Bounds on BHeH⁶⁺ (line, R = 1.5 bohr) carried over from other molecules

Two electrons move in the continuum around fixed nuclei: He, B and H lie on a line in that order, with spacing R, where R = 1.5. In atomic units Ĥ = h₁ + h₂ + 1/r₁₂, with h = −∇²/2 − 2/r_He − 5/r_B − 1/r_H. Energies omit the nuclear repulsion, 5/1.5 + 10/1.5 + 2/3 ≈ 10.667. The point group is C∞v, of whose rotations about the z axis only multiples of 45° are used to sort the states. How well do certified results for other charges and sizes bound the energy E of its lowest singlet and triplet, with no new integral?

Bounds are rounded outwards (lower ones down, upper ones up), with L/κ and its weighted sum rounded down. Percentages come from the printed numbers.

Let another molecule have the certified lower bound L, and fit on some of these centres when enlarged κ times. Scaling gives κT − ΣZ/r + 1/r₁₂ ≥ L/κ with its charges Z, where T is the kinetic energy. From a library of solved molecules of comparable charge and size, a linear program picks some, with weights w that use no more repulsion than Ĥ has (Σw ≤ 1), and leave a share t = 1 − Σwκ ≥ 0 of T. If charges totalling z are still missing, they and tT are bounded like a hydrogenic atom, which costs z²/t for singlets and 5z²/(8t) for triplets. Then E is at least Σ wL/κ less that cost. Each row names a molecule, its charges and the centres that it is put on, and κ is the first two centres' distance here over that in the molecule (rounded up if irrational).

singlets of diatomics | L | κ | Z at He | Z at B | Z at H | L/κ | w
BLi⁶⁺ (5, 3) on B, He | −26.053 | 1.5/1.5 = 1 | 3 | 5 | 0 | −26.053 | 2/3
BLi⁶⁺ (5, 3) on B, H | −26.053 | 1.5/1.5 = 1 | 0 | 5 | 3 | −26.053 | 1/3
weighted sum |  | 1 | 2 | 5 | 1 | −26.0530 | 1

No charge is missing, so E ≥ −26.0530.

singlets of up to three centres | L | κ | Z at He | Z at B | Z at H | L/κ | w
LiH₂³⁺ (1, 3, 1) on He, B, H | −8.881 | 1.5/2.5 = 0.6 | 1 | 3 | 1 | −14.802 | 0.125
BHe₂⁷⁺ (2, 5, 2) on He, B, H | −27.368 | 1.5/1.5 = 1 | 2 | 5 | 2 | −27.368 | 0.25
BLiH⁷⁺ (3, 5, 1) on He, B, H | −27.377 | 1.5/1.5 = 1 | 3 | 5 | 1 | −27.377 | 0.375
CH⁵⁺ (6, 1) on B, He | −34.009 | 1.5/1.25 = 1.2 | 1 | 6 | 0 | −28.341 | 0.25
weighted sum |  | 1 | 2 | 5 | 1 | −26.0439 | 1

No charge is missing, so E ≥ −26.0439. From above, the library's best singlet trial function for this shape, that of BHe₂⁷⁺ (2, 5, 2) on He, B, H, with κ = 1, has T ≤ 22.017, 1/r₁₂ ≤ 2.813 and Σ1/r ≥ 1.334 at He/H and 9.371 at B, so E ≤ 22.017 + (2.813 − 3·1.334 − 5·9.371) ≤ −26.027.

triplets of diatomics | L | κ | Z at He | Z at B | Z at H | L/κ | w
BLi⁶⁺ (5, 3) on B, He | −21.731 | 1.5/1.5 = 1 | 3 | 5 | 0 | −21.731 | 2/3
BLi⁶⁺ (5, 3) on B, H | −21.731 | 1.5/1.5 = 1 | 0 | 5 | 3 | −21.731 | 1/3
weighted sum |  | 1 | 2 | 5 | 1 | −21.7310 | 1

No charge is missing, so E ≥ −21.7310.

triplets of up to three centres | L | κ | Z at He | Z at B | Z at H | L/κ | w
BHe₂⁷⁺ (2, 5, 2) on He, B, H | −20.802 | 1.5/1.5 = 1 | 2 | 5 | 2 | −20.802 | 0.5
BeHe⁴⁺ (4, 2) on B, He | −12.552 | 1.5/2 = 0.75 | 2 | 4 | 0 | −16.736 | 2/9
BHe⁵⁺ (5, 2) on B, He | −19.284 | 1.5/1.25 = 1.2 | 2 | 5 | 0 | −16.070 | 7/54
CH⁵⁺ (6, 1) on B, He | −23.370 | 1.5/1.25 = 1.2 | 1 | 6 | 0 | −19.475 | 2/27
NLi⁸⁺ (7, 3) on B, He | −36.547 | 1.5/1.25 = 1.2 | 3 | 7 | 0 | −30.456 | 2/27
weighted sum |  | 1 | 2 | 5 | 1 | −19.9019 | 1

No charge is missing, so E ≥ −19.9019. From above, the library's best triplet trial function for this shape, that of BeHeH⁵⁺ (2, 4, 1) on He, B, H, with κ = 0.75, has T ≤ 10.050, 1/r₁₂ ≤ 0.563 and Σ1/r ≥ 2.414 at He, 4.582 at B and 0.767 at H, so E ≤ 10.050/0.75² + (0.563 − 2·2.414 − 5·4.582 − 0.767)/0.75 ≤ −19.389.

Solving this system directly shows the losses. In brackets is each bound's distance from the direct upper bound, relative to the ionization energy (the ion's ground energy, from a separate trial function, less this level's upper bound: −14.501 + 26.034 = 11.533 for ¹Σ⁺, −14.501 + 19.669 = 5.168 for ³Σ⁺):

spin | direct enclosure | direct, without electron repulsion | carried lower bounds | carried upper bound
singlet | [−26.0346561, −26.0346347] | −29.008 (26%) | −26.0530 (0.16%), −26.0439 (0.080%) | −26.027 (0.066%)
triplet | [−19.670238, −19.669934] | −20.533 (17%) | −21.7310 (40%), −19.9019 (4.5%) | −19.389 (5.4%)

The carried bounds alone put the triplet at least 6.1251 above the singlet.